Temple and Schur bounds for Ni₄Mn as a fan of 3 triangles

Sites 1, 2, 3, 4 are Ni²⁺ (s = 1); site 5 is Mn²⁺ (s = 5/2). H = Σ J Sᵢ·Sⱼ over 7 bonds (model values, cm⁻¹):
J = 12 on 1–5, 3–5
J = 10 on 2–5, 4–5
J = 8 on 1–2, 3–4
J = 4 on 2–3
Bound E(S), the lowest energy of total spin S, and find the ground state's spin.

Bounds are rounded outwards (lower ones down, upper ones up), and the squared elements w and the terms of Schur's sum are rounded up. Errors and differences come from the printed numbers.

With S(…) summing spins, H is H₀ = 8 S₁·S₂ + 8 S₃·S₄ + 10 S(1,2,3,4)·S₅ plus V = 2 S₁·S₅ + 4 S₂·S₃ + 2 S₃·S₅. If S(1,2), S(3,4) and S(1,2,3,4) have spins a, b and c, H₀ has Kambe's levels ε = 4 a(a+1) + 4 b(b+1) − 5 c(c+1) + 5 S(S+1) − 75.75. Piece by piece,
  2 S₃·S(2,5) ≥ −2×1×(7/2 + 1) = −9
  2 S₁·S₅ ≥ −2×1×(5/2 + 1) = −7
  2 S₂·S₃ ≥ −2×1×(1 + 1) = −4
Pairs in several pieces get their full J: 2×2 = 4 on 2–3. So V ≥ −9 − 7 − 4 = −20.

By Weyl, a sector's nth level is at least its nth ε − 20; ρ is this bound for n = 2. Its first Kambe state has ⟨H⟩ = η ≥ E, where each bond of V adds J × projection factors × the dot product of the groups it joins. V's squared elements w to other states follow from 6j symbols, and only nonzero ones are listed. Temple gives E ≥ η − Σw/(ρ − η) if η < ρ. The Schur complement gives E ≥ L if L < ρ and Σ w/(ε − 20 − L) ≤ η − L.

S = 3/2, 16 multiplets: (a, b, c) = (2, 2, 4) at ε = −109, (1, 2, 3) at −85, (2, 1, 3) at −85, (1, 1, 2) at −71, …
  η = −109 + 2×(1/4)×(−25/2) + 4×(1/2)×(1/2)×4 + 2×(1/4)×(−25/2) = −117.5, and ρ = −105.
  To (1, 2, 3) at −85: w = 2²×135/224 < 2.411
  To (2, 1, 3) at −85: w = 2²×135/224 < 2.411
  Temple: E ≥ −117.5 − 4.822/12.5 ≥ −117.886.
  Schur: L = −117.875 works, as 2.411/12.875 + 2.411/12.875 ≤ 0.1873 + 0.1873 = 0.3746 ≤ 0.375.

S = 1/2, 9 multiplets: (a, b, c) = (1, 2, 3) at ε = −100, (2, 1, 3) at −100, (1, 1, 2) at −86, (2, 2, 3) at −84, …
  η = −100 + 2×(1/6)×(−10) + 4×(1/2)×(1/2)×2 + 2×(1/3)×(−10) = −108. The lowest ε is degenerate, so Weyl's E ≥ −120 stands.

Diagonalization certifies −117.705647 ≤ E(3/2) ≤ −117.705646. Errors from that upper end, relative to η − E ≈ −117.5 + 117.705646 = 0.205646, with Schur and Ritz keeping the lowest Kambe states exactly:
  Weyl: ≥ −129 (5492%)
  Temple: ≥ −117.886 (88%)
  1 state: ≥ −117.875 (82%), ≤ −117.5 (100%)
  3 states: ≥ −117.7083 (1.3%), ≤ −117.6992 (3.1%)
  5 states: ≥ −117.70615 (0.25%), ≤ −117.7042 (0.70%)
  9 states: ≥ −117.705688 (0.020%), ≤ −117.70551 (0.066%)
With the true second level, about −95.14, in place of ρ, Temple's formula would give −117.5 − 4.822/22.36 ≈ −117.716, an error of 5.0%.

For other spins Weyl gives E(5/2) ≥ −104 from (2, 2, 4), E(7/2) ≥ −69 from (2, 2, 4), E(9/2) ≥ −24 from (2, 2, 4), and no less for the rest. That leaves S = 1/2 and 3/2 open. With every sector diagonalized, E(3/2) ≤ −117.705646 and any other spin has E ≥ −111.2894, so 3/2 is lowest, by at least 6.416246 cm⁻¹.